Lowest level of a polyomino of 19 squares with free and attractive walls

· · A · · ·
B · C · · ·
D E F G H ·
I J K L M ·
N O P Q R S

In the union of these 19 unit squares, a particle has the energy ∫|∇ψ|² + ∮αψ², so that ∂ψ/∂n + αψ = 0 on the boundary. Here α = −1.5 along the top of A and the top of S; and α = 0 (free, or Neumann) on every other wall. Bound the lowest eigenvalue λ, in the continuum. How does λ respond to a change of one wall?

Bounds are rounded outwards (lower ones down, upper ones up). Gaps come from the printed bounds.

A constant ψ gives λ ≤ (−1.5×2)/19 = −3/19. Along a straight run of squares, the energy per unit probability is at least the lowest level of an interval with the same length and end coefficients.

direction | runs | length | α at the ends | level ≥
along x | A, B, C | 1 | 0, 0 | 0
along x | DEFGH, IJKLM | 5 | 0, 0 | 0
along x | NOPQRS | 6 | 0, 0 | 0
along y | ACFKP | 5 | −1.5, 0 | −2.2501
along y | BDIN | 4 | 0, 0 | 0
along y | EJO, GLQ, HMR | 3 | 0, 0 | 0
along y | S | 1 | −1.5, 0 | −2.6303

No square's two runs are cheaper than S's, so slicing gives λ ≥ −2.6303.

From above, try a piecewise bilinear ψ with these corner values:

 ·  · 19 19  ·  ·  ·
 0  0  4  4  ·  ·  ·
 0  0  1  1  0  0  ·
 0  0  0  0  0  0  ·
 0  0  0  0  0  0  0
 0  0  0  0  0  0  0

Summed over A to S, ∫|∇ψ|² = (1350 + 0 + 54 + 0 + 4 + 6 + 4 + 0 + 0 + 0 + 0 + 0 + 0 + 0 + 0 + 0 + 0 + 0 + 0)/6 = 709/3 and ∫ψ² = (5436 + 0 + 252 + 0 + 4 + 12 + 4 + 0 + 0 + 0 + 0 + 0 + 0 + 0 + 0 + 0 + 0 + 0 + 0)/36 = 1427/9. The integral of ψ² is 361 where α = −1.5. So λ ≤ −5493/2854 ≤ −1.924.

Hersch's method gives each shared edge its own number p, and adds p∫ψ² over that edge to the energy on one side and −p∫ψ² on the other, which changes nothing in total. Each square then separates into intervals with these Robin coefficients at their ends (α at walls), and λ is at least the lowest square's level. The table gives each interval's two coefficients and its ground state, with rounded constants and coordinates measured within the square, and adds up the exact levels, each rounded down.

square | x ends: ground state | y ends: ground state | level ≥
A | (0, 0): 1 | (1.528, −1.5): sinh(1.50y + 2.3) | −2.2457
B | (0, 0): 1 | (−1.356, 0): cosh(1.50(1−y)) | −2.2457
C | (0, 0): 1 | (2.227, −1.528): sinh(1.50y + 0.82) | −2.2454
D | (0, −1.848): cosh(1.93x) | (0.474, 1.356): cos(1.21y − 0.37) | −3.7168 + 1.4721 = −2.2447
E | (1.848, −1.822): sinh(1.82x + 2.5) | (1.747, 0): cos(1.04(1−y)) | −3.3172 + 1.0726 = −2.2446
F | (1.822, 1.812): cos(1.66x − 0.83) | (1.533, −2.227): cosh(2.24y + 0.84) | 2.7577 − 5.0020 = −2.2443
G | (−1.812, 1.512): cosh(1.82(1−x) + 1.2) | (1.746, 0): cos(1.04(1−y)) | −3.3154 + 1.0722 = −2.2432
H | (−1.512, 0): cosh(1.63(1−x)) | (0.489, 0): cos(0.647(1−y)) | −2.6640 + 0.4187 = −2.2453
I | (0, −1.401): cosh(1.54x) | (1.176, −0.474): sin(0.342y + 0.28) | −2.3620 + 0.1169 = −2.2451
J | (1.401, −0.058): sin(0.925x + 0.58) | (1.364, −1.747): cosh(1.76y + 1.0) | 0.8551 − 3.0982 = −2.2431
K | (0.058, 0.048): cos(0.324x − 0.18) | (1.535, −1.533): sinh(1.53y + 3.6) | 0.1050 − 2.3498 = −2.2448
L | (−0.048, 1.362): cos(0.923x + 0.052) | (1.352, −1.746): cosh(1.76y + 1.0) | 0.8522 − 3.0963 = −2.2441
M | (−1.362, 0): cosh(1.50(1−x)) | (0.996, −0.489): sin(0.131y + 0.13) | −2.2610 + 0.0170 = −2.2440
N | (0, −0.379): cosh(0.657x) | (0, −1.176): cosh(1.35y) | −0.4321 − 1.8136 = −2.2457
O | (0.379, −0.259): sin(0.145x + 0.37) | (0, −1.364): cosh(1.51y) | 0.0209 − 2.2661 = −2.2452
P | (0.259, 0.246): cos(0.696x − 0.36) | (0, −1.535): cosh(1.65y) | 0.4844 − 2.7294 = −2.2450
Q | (−0.246, 0.315): sinh(0.0911(1−x) + 0.30) | (0, −1.352): cosh(1.50y) | −0.0083 − 2.2355 = −2.2438
R | (−0.315, −0.443): cosh(0.902x − 0.36) | (0, −0.996): cosh(1.20y) | −0.8137 − 1.4313 = −2.2450
S | (0.443, 0): cos(0.620(1−x)) | (0, −1.5): cosh(1.62y) | 0.3846 − 2.6303 = −2.2457

Hence λ ≥ −2.2457, set by A, B, N and S. Subdividing tightens this. Each row below uses the optimal p on its grid for the lower bound, and Rayleigh–Ritz with piecewise biquadratic functions for the upper one. Graded parts grow as 1:3:5:… from both ends.

parts per side | numbers p | functions | lower | upper | gap/(−upper) | time
1 | 26 | 101 | −2.2457 | −2.2314 | 0.64% | 8 ms
2 equal | 128 | 353 | −2.2455 | −2.2436 | 0.085% | 20 ms
4 graded | 560 | 1313 | −2.24500 | −2.24457 | 0.019% | 60 ms
8 graded | 2336 | 5057 | −2.244863 | −2.244789 | 0.0033% | 0.2 s
16 graded | 9536 | 19841 | −2.244826 | −2.244809 | 0.00076% | 1.2 s

With a single wall changed, the same two methods give these enclosures of λ, for seven of the twelve walls.

wall | α | lower | upper
top of S | −1.5 → 0 | −2.245 | −2.244
top of A | −1.5 → 0 | −1.454 | −1.450
left of BDIN | 0 → ∞ | −2.245 | −2.244
right of HM | 0 → ∞ | −2.245 | −2.244
bottom of NOPQRS | 0 → ∞ | −2.245 | −2.244
top of B | 0 → ∞ | −2.245 | −2.244
top of GH | 0 → ∞ | −2.243 | −2.242